Eight pairs in 12 levels of a rectangular box, with repulsive pairing

A grain has 12 twofold levels at ε₁, …, ε₁₂ = 0, 1, 1.7, 3.3, 3.9, 6.3, 6.4, 7.6, 8.3, 10.5, 10.8, 11. With b_i† creating a pair in level i and n_i = b_i†b_i = 0 or 1, H = Σ 2ε_i n_i − Σ G_ij b_i†b_j, where G_ij = −0.5 for all i and j. Bound the lowest energy E of 16 electrons that are all paired (495 states).

Bounds are rounded outwards (lower ones down, upper ones up). Gaps come from the printed numbers.

The best single filling of eight levels gives E ≤ 60.4 + 4 = 64.4. Second-order perturbation theory lowers that by 0.5²/1.4 + 0.5²/3.8 + 0.5²/4 + 0.5²/5.8 + … (32 terms) ≈ 0.920, to 63.480, which the bounds below show to be under E. ⟨H⟩ is linear in the positive matrix P_ij = ⟨b_i†b_j⟩ of trace 8, and a single pair's energies are ≥ 0.27, 2.29, 3.82, 6.90, 8.32, …, so E ≥ 8·0.27 = 2.16. Yang's cap of 8·5/12 = 10/3 on P's eigenvalues gives E ≥ (10/3)·0.27 + (10/3)·2.29 + (4/3)·3.82 ≥ 13.62.

Projected BCS gives E ≤ 63.8637 and diagonalization gives E ≤ 63.8336, a gain of 0.5664 on the single filling, and gaps are shares of that. Minimizing ⟨H⟩ under more and more conditions that every state obeys (⪰ 0 marks a Gram matrix) gives lower bounds:
(1) P ⪰ 0, ⟨n_i⟩ ≤ 1 and Σ⟨n_i⟩ = 8 (78 moments, 20 ms): E ≥ 60.3999, gap 606%. This optimum has |P(6,7)| = 0.36, above √((1 − ⟨n₆⟩)(1 − ⟨n₇⟩)) = √((1 − 1.00)(1 − 1.00)), which (2) forbids.
(2) Holes, ⟨b_i b_j†⟩ ⪰ 0 (78 moments, 20 ms): E ≥ 63.8295, gap 0.72%.
(3) Positive density matrices for all 66 sets of two levels (144 moments, 0.1 s): E ≥ 63.8295, no gain to these digits.
(4) ⟨n_i n_j⟩ ⪰ 0 and Σ_j ⟨n_i n_j⟩ = 8⟨n_i⟩ (144 moments, 0.1 s): E ≥ 63.8295, no gain to these digits. This optimum violates (5), with the eigenvalue −0.0044 at k = 8.
(5) The 24 matrices ⟨m b_i†b_j + (1 − m) b_j b_i†⟩ ⪰ 0, with m = n_k or 1 − n_k and i, j ≠ k (144 moments, 0.3 s): E ≥ 63.8298, gap 0.67%.
(6) Both halves of (5) separately, with Σ_(k≠i,j) ⟨n_k b_i†b_j⟩ = 7 P_ij for i ≠ j (804 moments, 0.6 s): E ≥ 63.8318, gap 0.32%.
At (5), dropping (2) gives 63.8037, (3) gives 63.8295 and (4) gives 63.8298.

Some of the moments at some of these optima (uncertified), beside the trial states':
optimum | (1) | (2) | (4) | (6) | projected BCS | diagonalization
⟨n₁⟩ | 1.00 | 1.00 | 1.00 | 1.00 | 1.00 | 1.00
⟨n₅⟩ | 1.00 | 1.00 | 1.00 | 1.00 | 1.00 | 1.00
⟨n₆⟩ | 1.00 | 0.99 | 0.99 | 0.99 | 0.99 | 0.99
⟨n₇⟩ | 1.00 | 0.99 | 0.99 | 0.99 | 0.99 | 0.99
⟨n₈⟩ | 1.00 | 0.96 | 0.96 | 0.96 | 0.98 | 0.96
⟨n₉⟩ | 0.00 | 0.05 | 0.05 | 0.05 | 0.02 | 0.05
⟨n₁₀⟩ | 0.00 | 0.01 | 0.01 | 0.01 | 0.01 | 0.01
⟨n₁₁⟩ | 0.00 | 0.01 | 0.01 | 0.01 | 0.01 | 0.01
⟨n₁₂⟩ | 0.00 | 0.01 | 0.01 | 0.01 | 0.01 | 0.01
P(8,1) | −0.18 | 0.01 | 0.01 | 0.01 | 0.005 | 0.01
P(8,7) | −0.12 | 0.02 | 0.02 | 0.02 | 0.01 | 0.02
P(8,9) | 0.00 | −0.19 | −0.19 | −0.19 | −0.10 | −0.19
P(8,10) | 0.00 | −0.05 | −0.05 | −0.05 | −0.06 | −0.05
P(8,12) | 0.00 | −0.04 | −0.04 | −0.04 | −0.06 | −0.04
P's top eigenvalue | 1.36 | 1.09 | 1.09 | 1.08 | 1.07 | 1.08

So E is 63.8318 to 63.8336, with the lower bound from step (6), whose own certificate isn't printed. Other sectors are bounded by separate runs of step (6) and of the trial states. With levels 8 and 9 blocked by single electrons (energy 7.6 + 8.3) and seven pairs in the rest, the total is 64.2992 to 64.2996. Breaking that pair changes the energy by 0.4656 to 0.4678, against 0.7 without interaction. With levels 7 and 9 blocked by single electrons (energy 6.4 + 8.3) and seven pairs in the rest, the total is 65.4808 to 65.4814. Breaking that pair changes the energy by 1.6472 to 1.6496, against 1.9 without interaction.